Glauber dynamics of the Ising ferromagnet in a field on the Lieb lattice

Every site of the Lieb lattice (each corner site has 4 neighbours; each edge site has 2 neighbours) has a spin + or −. A configuration's weight has a factor 5/2 per bond with equal spins and 3 per +. At rate 1 each site is redrawn given the rest. Bound the generator's least nonzero decay rate Δ, for all large periodic systems whose sides are multiples of 6 cells.

All bounds and ranges are rounded outwards (lower limits down, upper ones up). The percentage width comes from the printed bounds.

Dobrushin's bound. A one-site difference between two coupled copies heals at rate 1. It spreads to a neighbour no faster than its influence, the total variation by which it changes that neighbour's law. So Δ ≥ 1 − Σ influence. Throughout, outside neighbours are treated as independent, even if shared or adjacent, which only adds cases. A site's law, as one neighbour (the partner) changes, with one row for each value of its odds:
other neighbours | odds +:− without the partner | P(+) if the partner is +, − | influence (decimals rounded up)
corner site:
+++ | 375:8 | 1875/1891, 75/79 | 0.0422
++− | 15:2 | 75/79, 3/4 | 63/316
+−− | 6:5 | 3/4, 12/37 | 63/148
−−− | 24:125 | 12/37, 48/673 | 0.2531
edge site:
+ | 15:2 | 75/79, 3/4 | 63/316
− | 6:5 | 3/4, 12/37 | 63/148
Here weighting corner and edge sites 7:5 multiplies each term by the neighbour's weight over the site's, and 1 − max((20/7)·63/148, (14/5)·63/148) is −8/37, so it fails.

Pairs. Minus the generator is a sum H of projectors hₓ = 1 − (conditional average over site x), which commute unless adjacent, so H² ≥ H + Σ{h,h′} over bonds. Also {h,h′} ≥ −c(th + h′/t) for any t > 0, with c the two sites' maximal correlation given the rest. The largest distinct values:
their odds without each other | joint weights | c²
6:5, 6:5 | [[36,12], [12,25]] | 756²/(48·37·48·37) = 3969/21904
So the largest c equals the largest influence, and this gains nothing on Dobrushin.

The coefficient of h may depend on the other sites, which h leaves alone. An exact check shows {h,h′} + ah + a′h′ ≥ 0 with these a, listed by the site's odds without its partner, for partner +, −:
corner site: 375:8 → 0.224, −0.063; 15:2 → 0.319, 0.021; 6:5 → 0.426, 0.199; 24:125 → 0.297, 0.224
edge site: 15:2 → 0.447, 0.151; 6:5 → 0.742, 0.447
Over its bonds, a site's a add up, for example, to 4·0.224 = 0.896 amid ++++ (corner); −0.063 + 3·0.319 = 0.894 amid +++− (corner); 2·0.021 + 2·0.426 = 0.894 amid ++−− (corner); 3·0.199 + 0.297 = 0.894 amid +−−− (corner); 2·0.447 = 0.894 amid ++ (edge); 0.151 + 0.742 = 0.893 amid +− (edge); 2·0.447 = 0.894 amid −− (edge). The largest possible sum is 0.896, so Δ ≥ 0.104.

Clusters. A semidefinite program shares the products in H² among the bonds and the connected sets of k sites, so that each set's Σb{h,h′} + Σah is ≥ 0 for every boundary. Then Δ ≥ 1 − Σa, summed over the sets that contain a site.
k | shapes | boundary cases | Δ ≥ (each a constant) | Δ ≥ (each a depends on the neighbours) | unknowns in the latter | seconds
2 | 1 | 8 | fails (≈ −0.20) | 0.107 | 12 | 0.01
3 | 2 | 27 | 0.00478 | 0.234 | 40 | 0.03
4 | 2 | 40 | 0.0359 | 0.299 | 60 | 0.1
5 | 4 | 88 | 0.114 | 0.388 | 110 | 2
Without the positive products of non-neighbours, k = 5 gives 0.144.

Upper bound. Δ ≤ ⟨H²⟩/⟨H⟩ for any test function. Take Σεₓuₓ, with u = 1, −1 on +, − and ε of one sign, of size 2:1 on corner and edge sites. With dₓ = hₓuₓ, the ratio is 1 + 2Σ_bonds Re(ε*ε′)⟨dd′⟩/Σ_sites |ε|²⟨d²⟩. Each average lies between its extremes over all boundary conditions of a surrounding patch:
patch | ⟨d²⟩ corner | ⟨d²⟩ edge | ⟨dd′⟩ | Δ ≤
6 sites (0.01 s) | 0.076 to 0.34 | 0.21 to 0.643 | −0.129 to −0.015 | 0.910
10 sites (0.01 s) | 0.078 to 0.257 | 0.216 to 0.317 | −0.0631 to −0.0161 | 0.846
14 sites (0.02 s) | 0.079 to 0.19 | 0.216 to 0.291 | −0.0512 to −0.0163 | 0.806
20 sites (0.4 s) | 0.08 to 0.111 | 0.217 to 0.249 | −0.0293 to −0.0165 | 0.720
Per cell, the last is 1 + (−16·0.0165)/(4·0.111 + 2·0.249). So 0.388 ≤ Δ ≤ 0.720, a width of 46% of the upper bound.